Replacing the long-range repulsion in an 11-dot piece of the triangular lattice by a short-range lower bound

The dots, with one orbital each, lie on a triangular grid:

   1
 2   3       4   5   6
       7   8       9
        10  11

The 14 nearest-neighbour bonds are 1–2–3, 4–5–6, 7–8, 10–11, 1–3, 3–7, 4–8, 5–9, 6–9, 7–10, 8–10 and 8–11. The Hamiltonian is H = −t Σ hᵢⱼ + U Σ nᵢ↑nᵢ↓ + Σ Vᵢⱼnᵢnⱼ, where hᵢⱼ = Σσ (c†ᵢσ cⱼσ + h.c.) hops along a bond. Here t = 1 and U = 4, so energies are in units of t. The last sum has each pair of dots once. At r spacings apart, Vᵢⱼ is 1.6/r rounded to 0.01.

E₀ is the lowest energy of this finite extended Hubbard model with four electrons. How much of the repulsion can a short-range model keep, while staying below it as an operator?

Bounds are rounded outwards (lower ones down, upper ones up), and the uniform repulsion W is rounded down. Errors come from the printed numbers.

Up to one-body terms the repulsion is ½Σᵢⱼ Vᵢⱼnᵢnⱼ, with Vᵢᵢ = U. Some of its rows are:
dot 1: 4.00, 1.60, 1.60, 0.60, 0.44, 0.35, 0.80, 0.60, 0.37, 0.53, 0.44
dot 2: 1.60, 4.00, 1.60, 0.53, 0.40, 0.32, 0.92, 0.60, 0.35, 0.60, 0.46
dot 3: 1.60, 1.60, 4.00, 0.80, 0.53, 0.40, 1.60, 0.92, 0.44, 0.80, 0.60
dot 4: 0.60, 0.53, 0.80, 4.00, 1.60, 0.80, 0.92, 1.60, 0.92, 0.80, 0.92
dot 5: 0.44, 0.40, 0.53, 1.60, 4.00, 1.60, 0.60, 0.92, 1.60, 0.60, 0.80
dot 6: 0.35, 0.32, 0.40, 0.80, 1.60, 4.00, 0.44, 0.60, 1.60, 0.46, 0.60

Put xᵢ = nᵢ − ρᵢ, with ρ = (0.4, 0.38, 0.32, 0.17, 0.35, 0.4, 0.35, 0.5, 0.32, 0.48, 0.33) rounded from the density of H's numerical ground state, so that Σxᵢ = 0; all eigenvalues below are on such neutral vectors. If V − W is positive semidefinite on them, dropping ½x·(V − W)x can only lower the energy. This is Onsager's argument, and it leaves the repulsion W and a one-body potential. The simpler model's ground state, tried in the full H, also gives an upper bound. A uniform on-site W can be as large as V's least eigenvalue, 1.830, whose charge pattern is (0.11, 0.05, −0.40, 0.33, −0.24, 0.06, 0.53, −0.50, 0.01, −0.23, 0.28). With W = 1.82, the dropped term's mean in H's numerical ground state is spread over V's eigenvectors as follows.

eigenvalue v | ⟨x²⟩ along it | ½(v − 1.82)⟨x²⟩
1.830 | 0.3520 | 0.002
1.967 | 0.3277 | 0.024
2.244 | 0.3480 | 0.074
2.289 | 0.3815 | 0.089
2.398 | 0.3768 | 0.109
2.427 | 0.3436 | 0.104
3.078 | 0.2686 | 0.169
3.449 | 0.2245 | 0.183
5.218 | 0.0899 | 0.153
6.310 | 0.0520 | 0.117

A small semidefinite program then chooses, for each of three ranges, a W that is positive semidefinite on neutral vectors and makes that mean nearly least, and V − W ⪰ 0 is checked exactly after rounding. The longest-ranged W is not shown. The table has each entry where some W isn't 0.

dot or pair | V | W on-site | W up to one bond
1 | 4.00 | 2.32 | 3.54
2 | 4.00 | 2.43 | 3.31
3 | 4.00 | 1.94 | 2.91
4 | 4.00 | 1.43 | 2.83
5 | 4.00 | 2.05 | 2.87
6 | 4.00 | 2.30 | 3.23
7 | 4.00 | 1.37 | 2.56
8 | 4.00 | 2.04 | 2.75
9 | 4.00 | 2.33 | 2.84
10 | 4.00 | 2.24 | 3.25
11 | 4.00 | 1.83 | 2.88
1–2 | 1.60 | 0 | 1.07
1–3 | 1.60 | 0 | 0.92
2–3 | 1.60 | 0 | 0.82
3–7 | 1.60 | 0 | 0.45
4–5 | 1.60 | 0 | 0.59
4–8 | 1.60 | 0 | 0.50
5–6 | 1.60 | 0 | 0.75
5–9 | 1.60 | 0 | 0.58
6–9 | 1.60 | 0 | 0.74
7–8 | 1.60 | 0 | 0.49
7–10 | 1.60 | 0 | 0.60
8–10 | 1.60 | 0 | 0.73
8–11 | 1.60 | 0 | 0.62
10–11 | 1.60 | 0 | 0.83

Each interacting model's energy is certified by Cholesky factorization in every spin sector, in about 1.1 s. The best determinant found, which breaks spin symmetry with |n↑ − n↓| up to 0.37, gives −4.464, which is 0.170 above the last row's upper bound. Errors are measured from that bound, as shares of this correlation energy.

W | largest eigenvalue of V − W | dropped term's mean in H's state | Σ⟨nᵢ↑nᵢ↓⟩ in the simpler model | E₀ ≥ | E₀ ≤ | lower bound's error
none (Hartree) | 6.31 | 3.539 | 0.47 | −8.906 | −3.490 | 2513%
uniform on-site | 4.49 | 1.024 | 0.24 | −5.908 | −4.274 | 749%
on-site | 4.18 | 0.710 | 0.21 | −5.536 | −4.369 | 531%
up to one bond | 1.77 | 0.214 | 0.15 | −4.858 | −4.623 | 132%
up to two bonds | 1.05 | 0.113 | 0.15 | −4.751 | −4.631 | 69%
all of V | 0.00 | 0.000 | 0.15 | −4.635 | −4.634 | –

Cutting V off in the fluctuations x, while keeping the one-body potential, isn't safe. Taking U alone or U and the bonds' Vᵢⱼ as W leaves least eigenvalues of −2.17 and −2.40 in V − W, and gives energies of about −2.744 and −4.481, both above E₀.